Bottom of the lowest band, from local energies, in a one-dimensional lattice without a centre of inversion

A particle in the infinite continuum has H = −∇² + V, where

V = 0.6 C₁ − 0.3 C₂
C₁ = cos x
C₂ = sin 2x

Here x is the position times the lattice's wave number b, and energies are in units of ħ²b²/2m. Bound the least energy E₀, which is measured from V's mean.

Bounds are rounded outwards (lower ones down, upper ones up). Percentages come from the printed numbers.

Term by term V ≥ −(0.6×1 + 0.3×1) = −0.9, and subdividing the cell proves V ≥ v = −0.78. To improve on E₀ ≥ −0.78, write H = (∇ + ∇S)†·(∇ + ∇S) + ε, with S real and periodic. Here ε = V + ∇²S − |∇S|² is the local energy of exp(−S). The first term is nonnegative and annihilates exp(−S), so min ε ≤ E₀ ≤ max ε (Barta).

Build S from C₁ and C₂. Each symmetrized wave C below has −∇²C = tC, so its coefficient in ∇Cᵢ·∇Cⱼ is that in CᵢCⱼ times (tᵢ + tⱼ − t)/2.

wave | t | size at most
C₁ | 1 | 1
C₂ | 4 | 1
C₃ = sin x | 1 | 1
C₄ = cos 2x | 4 | 1
C₅ = sin 3x | 9 | 1
C₆ = cos 4x | 16 | 1

C₁² = 1/2 + (1/2) C₄, so |∇C₁|² = 1/2 − (1/2) C₄
C₁C₂ = (1/2) C₃ + (1/2) C₅, so ∇C₁·∇C₂ = C₃ − C₅
C₂² = 1/2 − (1/2) C₆, so |∇C₂|² = 2 + 2 C₆

For S = s₁C₁ + s₂C₂, ε has mean −0.5 s₁² − 2 s₂², and its terms include C₁ times 0.6 − s₁ and C₂ times −0.3 − 4 s₂.

The coefficients 0.6 and −0.075 would make ∇²S cancel V. Tuned for a term-by-term estimate, S = 0.35 C₁ − 0.075 C₂ gives
ε = −0.0725 + 0.25 C₁ + 0.0525 C₃ + 0.06125 C₄ − 0.0525 C₅ − 0.01125 C₆.
The waves add up to at most 0.4275 in size, so E₀ ≥ −0.500.

Tuned for the true minimum, S = 0.34 C₁ − 0.07 C₂ gives
ε = −0.0676 + 0.26 C₁ − 0.02 C₂ + 0.0476 C₃ + 0.0578 C₄ − 0.0476 C₅ − 0.0098 C₆.
At x = π, ε ≈ −0.280, and subdivision proves −0.286 ≤ ε ≤ 0.27 everywhere.

Since min ε is concave in S, it can be maximized numerically, and then proved by subdivision. The listed waves join S in order of their terms' sizes in the last ε above. The shortfall is measured from the upper end of −0.17222 ≤ E₀ ≤ −0.17221, which Ritz's method and a Schur complement give in 55 fully symmetric functions (the ground state is positive, so it has that symmetry).

waves in S | rounded coefficients of C₁, C₂ | E₀ ≥ | relative shortfall | time
C₁ and C₂ | 0.34, −0.071 | −0.285 | 65% | 13 ms
+ C₃, C₄ | 0.49, −0.048 | −0.211 | 23% | 12 ms
+ C₅, C₆ | 0.51, −0.058 | −0.190 | 10% | 18 ms
+ 6 more from the previous row's ε | 0.53, −0.060 | −0.1809 | 5.0% | 15 ms
+ 12 more from the previous row's ε | 0.53, −0.060 | −0.1784 | 3.6% | 51 ms

Add one wave to C₁ and C₂ and optimize again. C₃ with a rounded coefficient of 0.11 gives E₀ ≥ −0.226 (removing 52% of the shortfall), C₄ with 0.039 gives −0.250 (31%), C₅ with −0.010 gives −0.237 (43%) and C₆ with −0.00096 gives −0.282 (2.7%).

Second-order perturbation theory gives −0.6²×(1/2)/1 − 0.3²×(1/2)/4 ≈ −0.1913, which is provably too low, by about 11% of |E₀|.